Ten electrons in a three-dimensional parabolic dot

N = 10 electrons have H = Σ½(pᵢ² + rᵢ²) + ΣV(rᵢⱼ) on ℝ³, in oscillator units, with V = 1/r for each of 45 pair distances r. This is Hooke's atom with ω = 1 in atomic units. E is the ground-state energy.

Bounds are rounded outwards (lower ones down, upper ones up), and the constants in the tangent and Onsager bounds in the safe direction. Gaps come from the printed numbers.

Filling shells gives 2 × 1.5 + 6 × 2.5 + 2 × 3.5 = 25 for V = 0, of which 23.5 is internal. Keeping fractions x of the internal kinetic energy and y of the trap leaves 23.5√(xy).

Tangent: convexity in r² gives 1/r ≥ 3/(2 × 2.7) − r²/(2 × 2.7³). Over 45 pairs that uses 10 × 1/2.7³ ≤ 0.50806 of the trap, so E ≥ 1.5 + 23.5√0.49194 + 67.5/2.7, at least 42.98.

Pairs: give them 0.3 of the kinetic energy and 0.67 of the trap, as 0.6p²/10 + 0.67r²/20 + 1/r each. Its levels are certified to be at least 0.6889 if even and 0.7092 if odd, and the Young diagram [2⁵] allows the most even pairs, (45 − 15)/2 = 15. So E ≥ 1.5 + 23.5√(0.7 × 0.33) + 15 × 0.6889 + 30 × 0.7092 ≥ 44.40. Giving them everything, as Hall and Post do, yields 43.57.

Onsager: centre a countercharge 10 on the centre of mass, ρ = 0, filling a ball of radius 2.7. Its potential is at least 15(1 − ρ²/21.87)/2.7, and its self-energy is 60/2.7. Spreading each electron in a ball of radius 2.7/∛10 costs at most 0.9∛10/2.7. As field energy is positive, ΣV + 0.50806 × ½Σρᵢ² ≥ 1 × (33.333 − 7.182) up to rounding, so E ≥ 1.5 + 23.5√0.49194 + 26.151, at least 44.13.

From above, average the C(12, 2) determinants of least quanta at internal frequency Ω. By relative quanta q, with 1/r in units of √(Ω/2π):
q | pairs | ⟨1/r⟩ | product
0 | 1555/176 | 2 | 17.670
1 | 585/22 | 4/3 | 35.455
2 | 475/88 | 7/6 | 6.297
3 | 45/11 | 1 | 4.091
4 | 15/176 | 11/12 | 0.078
The sum is 63.591, so the energy is 1.5 + 11.75(Ω + 1/Ω) + 25.369√Ω, and Ω = 0.65 gives E ≤ 47.67.

Relative to the shift 47.67 − 25, the gaps are 21% for the tangent, 14% for pairs and 16% for Onsager, so 44.40 ≤ E ≤ 47.67.

For other N:
N | free | tangent point | tangent bound | radius | Onsager | Ω | upper
5 | 10.5 | 2.4 | 14.94 | 2.4 | 14.85 | 0.75 | 16.17
9 | 21.5 | 2.65 | 36.24 | 2.6 | 37.02 | 0.66 | 40.09
11 | 28.5 | 2.8 | 50.03 | 2.75 | 51.62 | 0.64 | 55.64
20 | 60 | 3.15 | 127.08 | 3.1 | 135.40 | 0.55 | 143.86